The best shape of cluster for the Hubbard model on the checkerboard lattice at n = 1

Spin-½ electrons move on an infinite two-dimensional lattice with sites A and B in each cell. Each cell's bonds, with the far end's cell offset in brackets, are of two types:
  α (sides): A–B, A–B(1,0), B–A(0,1), A–B(1,−1)
  β (diagonals): A–A(1,0), B–B(0,1)
Each site has six bonds.

  H = −Σ_bonds t T_ij + Σ_sites U d_i,

with T_ij = Σ_σ (c†_iσ c_jσ + h.c.), n_i = n_i↑ + n_i↓ and d_i = n_i↑ n_i↓. Here t = 1 and U = 4. There is n = 1 electron per site, and e is the ground-state energy per site.

Which of these clusters of five sites gives the highest lower bound on e? Sites are named by position, so B10 is site B of cell (1,0).
  (a) A00 B00 B01 B02 B03
  (b) A00 B00 B01 B02 A03
  (c) A00 B00 B01 B02 A10
  (d) A00 B00 A01 A10 A11
  (e) A00 B00 A01 B01 A10
  (f) A01 B01 A02 B10 A11
  (g) A00 A01 A10 B10 A11
  (h) A02 B10 B11 A12 B12
  (i) A01 B01 B10 A11 B11

Bounds are rounded outwards (lower ones down, upper ones up). Gaps come from the printed numbers.

Averaging a ground state over the lattice's symmetries keeps its energy and gives equivalent terms equal means. All sites are equivalent. So if a cluster operator h has the same total coefficient, for each type of term, as one cell of H − μ Σ n_i, then 2e − 2μ = ⟨h⟩, which is at least the lowest level λ of h over all sectors of particle number and Sᶻ. Each bound has its own best μ, and a cluster's means refer to a mixture of the lowest states of h with the right density. A cell has four α bonds and two β bonds, so with the sites numbered as listed, equal weights are:
cluster | bonds | shape | weight of a bond (α, β) | of a site
(a) | α 12, β 23 34 45 | path | 4, 2/3 | 2/5
(b) | α 12 45, β 23 34 | path | 2, 1 | 2/5
(c) | α 12, β 15 23 34 | path | 4, 2/3 | 2/5
(d) | α 12 23, β 14 35 | path | 2, 1 | 2/5
(e) | α 12 23 34, β 15 24 | triangle, two dangling sites | 4/3, 1 | 2/5
(f) | α 12 14 23 45, β 15 | triangle, two dangling sites | 1, 2 | 2/5
(g) | α 14 24 34 45, β 13 25 | two triangles | 1, 1 | 2/5
(h) | α 13 15 34 45, β 14 23 35 | four triangles, one dangling site | 1, 2/3 | 2/5
(i) | α 12 13 15 34 45, β 14 35 | four triangles, one dangling site | 4/5, 1 | 2/5

Upper bounds come from trial states. Uncorrelated sites, filled at random so as to minimize just the on-site terms, have energy 0. A Hartree–Fock state in a doubled cell (local spins up to 0.20, hardly any net spin, densities that differ by up to 0.10 on equivalent sites) gives e ≤ −1.0063. Separate strips holding 7/9 of the bonds, in matrix-product states of bond dimension 50, give e ≤ −0.8889. A gap is the distance from a lower bound to −1.0063, relative to the energy 1.0063 gained over the uncorrelated sites.

Each bound is at its best μ. N lists the particle numbers in one optimal mixture, with uncertified probabilities.
cluster | equal weights | optimized weights | gap | N | seconds
(a) | −4.2233 | −3.5737 | 255% | 3 (0.134), 4 (0.130), 5 (0.336), 6 (0.398), others (0.002) | 0.3
(b) | −3.6338 | −3.5534 | 253% | 4 (0.133), 5 (0.734), 6 (0.133) | <0.1
(c) | −4.0896 | −3.5453 | 252% | 4 (0.18), 5 (0.64), 6 (0.18) | 0.2
(d) | −3.1893 | −3.0993 | 208% | 4 (0.06), 5 (0.88), 6 (0.06) | <0.1
(e) | −2.7118 | −2.1927 | 118% | 4 (0.104), 5 (0.793), 6 (0.103) | 0.4
(f) | −2.7765 | −2.1930 | 118% | 4 (0.11), 5 (0.78), 6 (0.11) | 0.3
(g) | −2.1950 | −2.1371 | 112% | 5 | 0.1
(h) | −1.8147 | −1.4143 | 41% | 4 (0.113), 5 (0.774), 6 (0.113) | 0.2
(i) | −1.8128 | −1.4070 | 40% | 4 (0.107), 5 (0.787), 6 (0.106) | 0.3

Cluster (i) is best either way. Here a cluster with more bonds always gives the better optimized bound. Reweighting helps (a) most, by 0.6496.

The weights of (a), at μ = 2, round to
  h = −4 T_12 − 2 T_23 + 2.22 d_1 + 5.91 d_2 − 0.13 d_3 − 1.11 n_1 − 2.95 n_2 + 0.06 n_3.
With 0, 1, 2, … electrons the lowest levels are about 0.00, −6.52, −11.144, −11.147, −11.152, −11.152, −11.152, −11.152, −11.152, −6.52, 0.00. The proved minimum gives e ≥ [−11.1524 + 2 × 2]/2 = −3.5762. A separate certificate, not shown, has less rounded coefficients, and its own minimum over all particle numbers gives −3.5737.

The weights of (h), at μ = 3.16, round to
  h = −2(T_13 + T_34)/2 − 2(T_15 + T_45)/2 − 1.01 T_14 − 0.99 T_35 + 4.12(d_1 + d_4)/2 + 1.94 d_3 + 1.94 d_5 − 3.2(n_1 + n_4)/2 − 1.56 n_3 − 1.56 n_5.
The levels are about 0.00, −4.58, −8.74, −8.92, −9.149, −9.149, −9.149, −8.90, −7.53, −6.11, −4.64. The proved minimum gives e ≥ [−9.1486 + 3.16 × 2]/2 = −1.4143.

For (i), at μ = 3.49, h is the sum over rows of the coefficient times the average of the operators.
operators | equal share | mean at equal shares (uncertified) | optimized coefficient, rounded
T_ij on α bonds, total −4:
  T_12 | 1/5 | 1.59 | −0.09
  T_13, T_15 | 2/5 | 0.41 | −1.99
  T_34, T_45 | 2/5 | 0.39 | −1.92
T_ij on β bonds, total −2:
  T_14 | 1/2 | 0.81 | −1.11
  T_35 | 1/2 | 1.60 | −0.89
d_i, total 8:
  d_1 | 1/5 | 0.17 | 2.75
  d_2 | 1/5 | 0.29 | 0
  d_3, d_5 | 2/5 | 0.12 | 3.14
  d_4 | 1/5 | 0.15 | 2.11
n_i, total −6.98:
  n_1 | 1/5 | 0.97 | −2.15
  n_2 | 1/5 | 1.22 | 0
  n_3, n_5 | 2/5 | 0.87 | −2.97
  n_4 | 1/5 | 1.08 | −1.86
The levels are about 0.00, −4.74, −9.02, −9.41, −9.791, −9.794, −9.794, −9.69, −8.71, −7.56, −5.96. The proved minimum gives e ≥ [−9.7945 + 3.49 × 2]/2 ≥ −1.4073. A separate certificate with less rounded coefficients gives −1.4070. Equal weights let ⟨T_12⟩ exceed ⟨T_34⟩ by 1.20, and the optimum brings both to about 0.30.

The gap 0.4007 of (i) splits among the terms of H by the difference of their uncertified means:
term | coefficient per site | mean in the bound | in the best trial state | part of the gap
T_ij on α bonds | −2 | 0.298 | 0.709 | −0.822
T_ij on β bonds | −1 | 1.273 | 0.546 | 0.727
d_i | 4 | 0.115 | 0.239 | 0.496

Two shapes can share H, each adding its own λ. Pairing (i) with (h) gives −1.3888, with (a) −1.4044, with (b) −1.4054 and with (c) −1.4054, and pairing it with (d), (e), (f) or (g) gains nothing at this precision.

Result: −1.3888 ≤ e ≤ −1.0063, a gap of 38%. The lower bound comes from pairing (i) with (h), by a separate certificate that is not shown.

With U tripled, the optimized bounds become (a) −2.3293, (b) −2.3193, (c) −2.2819, (d) −1.8640, (e) −1.1847, (f) −1.1854, (g) −1.1099, (h) −0.8174 and (i) −0.7988, so the lead is unchanged.